Rotational levels of ¹⁹⁷Au¹²⁷I up to J = 80

For the ¹Σ⁺ state of ¹⁹⁷Au¹²⁷I, let ρ = r/(2.511 Å) > 0 be the scaled bond length and z = 1 − 1/ρ. At rotational quantum number J, in cm⁻¹,

H_J = 0.03464(−d²/dρ² + J(J + 1)/ρ²) + V, V = 299900z² − 522000z³ − 16000z⁴ − 2202000z⁵ + 30000000z⁶.

The constant B = 0.03464 belongs to the reduced mass 77.179 u. V was fitted to CCSD(T)/def2-TZVPP energies from 2.34 to 2.81 Å (rms error 0.6 cm⁻¹ about its unrounded minimum) and made to keep a single well outside that range; the rounded numbers define H_J.

Bound the lowest eigenvalue E(J) for J ≤ 80, and the rotational constant B₀ = 0.03464⟨1/ρ²⟩ of the J = 0 state. All claims are about this model, not about experiment.

Bounds, including the coefficients of linear ones, the range of B₀'s percentage change and any figure marked "at least", are rounded outwards (lower ones down, upper ones up). Gaps and percentages come from the printed numbers.

By Sturm's theorem V ≥ 223970z² for all z < 1. The right side is Kratzer's potential, 223970/ρ² − 447940/ρ + 223970. Its 1/ρ² term joins the centrifugal one, leaving a Coulomb problem at any J. With g = 223970/0.03464 = 6465646.65 and n = ½ + √(g + (J + ½)²),

E(J) ≥ 223970·(1 − g/n²).

At J = 0, n = 2543.263635 and E ≥ 88.0; at J = 80, n = 2544.537520 and E ≥ 312.1. The curve 223000z², also under V and with its own g = 6437644.34, gives a lower bound β on the next level when n is raised by 1.

Trial functions ρ^p exp(−bρ) have rational moments. For J = 0 take p = 2942.3 and b = 2940, so that (5884.6 − k)⟨zᵏ⁺¹⟩ = (4.6 − 2k)⟨zᵏ⟩ + k⟨zᵏ⁻¹⟩ and ⟨z⟩ = 0.000782, ⟨z²⟩ = 0.000170309, ⟨z³⟩ = 2.831×10⁻⁷, ⟨z⁴⟩ = 8.68×10⁻⁸, ⟨z⁵⟩ = 1.42×10⁻¹⁰ and ⟨z⁶⟩ = 7.37×10⁻¹¹. The kinetic energy is 0.03464·2940²/5883.6 = 50.8896 and ⟨V⟩ = 51.0758 − 0.1478 − 0.0014 − 0.0003 + 0.0022. The sum ε, rounded up below, is an upper bound, and with the variance σ² Temple's lower bound is ε − σ²/(β − ε).

J | Kratzer's bound | p | b | ε | σ² | β | Temple's bound
0 | 88.0 | 2942.3 | 2940 | 101.819 | 8.14 | 263.4 | 101.767
20 | 102.6 | 2942.45 | 2940 | 116.346 | 8.13 | 277.9 | 116.295
40 | 144.8 | 2938.9 | 2936 | 158.538 | 8.17 | 320.1 | 158.486
60 | 214.6 | 2937.55 | 2934 | 228.370 | 8.16 | 389.9 | 228.318
80 | 312.1 | 2934.5 | 2930 | 325.803 | 8.18 | 487.2 | 325.751

At J = 80 the gap between the bounds, relative to the rotational energy 224.0, is 6.1% with Kratzer's curve (300 ms) and 0.023% with Temple's (70 ms, given β). Mixing in the powers ρ^(p−2) to ρ^(p+2) gives [325.789064, 325.789085], or 9.4×10⁻⁶% (3 ms, given β, p and b), and with ρ^(p−4) to ρ^(p+4) the gap is 4.5×10⁻⁷% (6 ms). Those nine functions give 101.804787 ≤ E(0) ≤ 101.804788, 116.332492 ≤ E(20) ≤ 116.332493, 158.523999 ≤ E(40) ≤ 158.524000, 228.355828 ≤ E(60) ≤ 228.355829 and 325.789081 ≤ E(80) ≤ 325.789082.

H_J is linear in λ = J(J + 1), so E is a minimum of linear functions and concave in λ. It lies above the chord from λ = 0 to 6480, and below the line given by the J = 0 trial function, whose ⟨1/ρ²⟩ is 5880²/(5884.6·5883.6). For all 81 values of J at once,

101.804 + 0.0345654λ ≤ E(J) ≤ 101.819 + 0.0345918λ.

At J = 40 (λ = 1640) this reads 158.491256 ≤ E ≤ 158.549552. The chord loses 0.033 there, against 14 for Kratzer's curve.

B₀ is the slope at λ = 0, so it lies between the slopes of the chords on either side. The operator is just as well defined for the unphysical λ = ±¼. Thirteen functions give E ≥ 101.79613962747 at λ = −¼, E ≤ 101.80478749212 at 0 and E ≥ 101.81343535625 at ¼, so 0.0345914565 ≤ B₀ ≤ 0.0345914586. Zero-point motion thus changes the rotational constant of ¹⁹⁷Au¹²⁷I by −0.1402% to −0.1401%. Dunham's first-order estimate, with ω = 2√(0.03464·299900) and a₁ = −522000/299900 − 2, is B + 3B²(1 + a₁)/ω = 0.034591604, too high by at least 1.4×10⁻⁷.

Concavity also makes the rigid rotor E(0) + B₀λ an upper bound. Its certified excess, beside the usual centrifugal estimate (0.03464²/299900)λ², is:

J | excess | estimate
20 | [0.0007057, 0.0007087] | 0.00070579
40 | [0.0107756, 0.0107812] | 0.0107614
60 | [0.0536887, 0.0536985] | 0.0535971
80 | [0.168343, 0.168359] | 0.168008

At J = 80 the estimate is too low by at least 0.00033.

Gaps and ratios use the printed bounds unless stated. Intermediate decimals and uncertified values are each rounded from full precision.